Contact forces on a line: energy bounds for AABBC with masses 1 : 1 : 1

Particles on a continuous line, at zero total momentum, have H = Σpᵢ²/2mᵢ − Σgᵢⱼ δ(xᵢ − xⱼ), with ħ = 1, masses m_A = 1, m_B = 1 and m_C = 1, and couplings g_AA = −1, g_AB = 2, g_AC = 1, g_BB = 1 and g_BC = 1. Like particles are bosons. Bound the bottom E of the spectrum of AABBC, and test its stability.

Bounds given as decimals are rounded outwards (lower ones down, upper ones up), and decimal values of ε down. Percentages come from the printed numbers.

Pairs. If the kinetic energy is shared out as Σaᵢⱼpᵢⱼ², with pᵢⱼ conjugate to xᵢ − xⱼ, each attractive pair contributes at least −g²/4a. With μ the reduced mass, the naive a = 1/(8μ) drops the pairs' overall motion, and Hall and Post's a = (mᵢ + mⱼ)/(2μΣm) does not. Their optimized version also mixes spectators' momenta into each pᵢⱼ (particles are numbered alphabetically). Percentages are gaps to the best upper bound, relative to its size.
The attractive pairs AB, AC, BB and BC get a = (1/4, 1/4, 1/4, 1/4) and E ≥ 4 × (−4) + 2 × (−1) − 1 + 2 × (−1) = −21 (165%), or a = (2/5, 2/5, 2/5, 2/5) and E ≥ 4 × (−5/2) + 2 × (−5/8) − 5/8 + 2 × (−5/8) = −105/8 (66%). With p₁₃ = (p₁ − p₃)/2 − (12/115)p₂ + (1/115)p₄ − (3/115)p₅, p₁₅ = (p₁ − p₅)/2 + (9/296)p₂ + (27/296)(p₃ + p₄), p₃₄ = (p₃ − p₄)/2 and p₃₅ = (p₃ − p₅)/2 + (33/284)(p₁ + p₂) + (25/284)p₄, the shares can be a = (0.58418, 0.33197, 0.28621, 0.32141), rounded down, and E ≥ −10.783 (36%).

Orderings. Cut space into the orderings of the particles, and split each contact's g into shares y and y′ for the two orderings that meet there. In one ordering, give the particles numbers u that step up by y from left to right. Completing the squares |∂ᵢΨ + 2mᵢuᵢΨ|², with Σmu shifted to 0, absorbs those shares and leaves the energy ε = −2[Σmu² − (Σmu)²/Σm], so E ≥ min ε. One choice is y = g/2. Another is Barta's, 2mᵢuᵢ = −∂ᵢ ln ψ for ψ = exp(−Σκᵢⱼ|xᵢ − xⱼ|) with κ = μg, and then ε is ψ's local energy. Mirror images are counted together.
Here κ = −1/2 (AA), 1 (AB), 1/2 (AC), 1/2 (BB) and 1/2 (BC).
ordering | ε for y = g/2 | 2mu from ψ | its ε
AABBC | −5 | −2, −3, 1, 2, 2 | −11
AABCB | −5 | −2, −3, 1, 1, 3 | −12
AACBB | −13/5 | −2, −3, 0, 2, 3 | −13
ABABC | −82/5 | −2, −1, −1, 2, 2 | −7
ABACB | −58/5 | −2, −1, −1, 1, 3 | −8
ABBAC | −57/5 | −2, −1, 0, 1, 2 | −5
ABBCA | −37/5 | −2, −1, 0, 1, 2 | −5
ABCAB | −10 | −2, −1, 0, 0, 3 | −7
ABCBA | −10 | −2, −1, 0, 1, 2 | −5
ACABB | −43/5 | −2, −1, −2, 2, 3 | −11
ACBAB | −58/5 | −2, −1, 0, 0, 3 | −7
BAABC | −5 | −3, 0, −1, 2, 2 | −9
BAACB | −13/5 | −3, 0, −1, 1, 3 | −10
BABAC | −82/5 | −3, 0, 0, 1, 2 | −7
BACAB | −10 | −3, 0, 0, 0, 3 | −9
BBAAC | −17/5 | −3, −2, 2, 1, 2 | −11
Halving is limited by ABABC, where u = (0, 1, 2, 3, 7/2) and E ≥ −2[105/4 − (19/2)²/5] = −82/5 (107%). Barta's choice is limited by AACBB, and gives E ≥ −13 (64%).

Best shares. Maximizing min ε, with y + y′ ≥ g at each contact, is a convex problem, whose solution is rounded here. The last column compares its multipliers with the orderings' probabilities in the best one-term trial state, each rounded so that they add up to 1.
ordering | y | ε | probability
AABBC | −0.5, 1.584, 0.5, 0.212 | −8.035 | 0.069 / 0.059
AABCB | −0.5, 1.542, 0.179, 0.788 | −8.035 | 0.056 / 0.043
AACBB | −0.5, 1.118, 0.821, 0.5 | −8.036 | 0.048 / 0.037
ABABC | 0.602, 0.416, 1.145, 0.161 | −8.039 | 0.079 / 0.085
ABACB | 0.558, 0.458, 0.709, 0.839 | −8.037 | 0.062 / 0.061
ABBAC | 0.796, 0.5, 0.855, 0.313 | −8.030 | 0.083 / 0.100
ABBCA | 0.925, 0.5, 0.525, 0.687 | −8.037 | 0.075 / 0.091
ABCAB | 0.709, 0.549, 0.291, 1.14 | −8.030 | 0.069 / 0.073
ABCBA | 0.86, 0.475, 0.475, 0.86 | −8.032 | 0.037 / 0.046
ACABB | 0.42, −0.118, 1.468, 0.5 | −8.037 | 0.062 / 0.052
ACBAB | 0.568, 0.451, 0.532, 1.075 | −8.036 | 0.070 / 0.072
BAABC | 1.398, −0.5, 1.385, 0.128 | −8.028 | 0.069 / 0.067
BAACB | 1.442, −0.5, 0.879, 0.872 | −8.038 | 0.053 / 0.049
BABAC | 1.204, 0.356, 0.615, 0.432 | −8.044 | 0.074 / 0.079
BACAB | 1.291, 0.121, 0.121, 1.291 | −8.034 | 0.030 / 0.029
BBAAC | 0.5, 1.644, −0.5, 0.58 | −8.029 | 0.064 / 0.057
So E ≥ −8.044, and with six decimals in y, E ≥ −8.035 (1.4%, 0.1 s).

Upper bounds. The state exp(−Σ c × gap between neighbours) is continuous if each rate c depends only on the two groups that the gap separates, and an ordering then has weight Π1/c, as does its mirror image.
Barta's ψ has c = 2 (A|ABBC), 3 (B|AABC), 2 (C|AABB), 5 (AA|BBC), 3 (AB|ABC), 3 (AC|ABB), 5 (BB|AAC) and 4 (BC|AAB), and the weighted mean of its ε gives E ≤ −7.684. Rates (2.3, 2.9, 2.1, 4.7, 3.3, 3.3, 4.6, 3.9) give −7.866, and a sum of six such terms gives −7.924 (6.3 s).

Result. The same method bounds the fragments, whose energies are the break-up thresholds. For the whole cluster, −8.035 ≤ E ≤ −7.924. The thresholds obey E(AABB) ≥ −5.260, E(ABBC) ≥ −4.654, E(AABC) ≥ −3.235 and E(ABB) + E(AC) ≥ −3.123, and the rest are no lower than the last, so AABBC is stable by at least 2.6.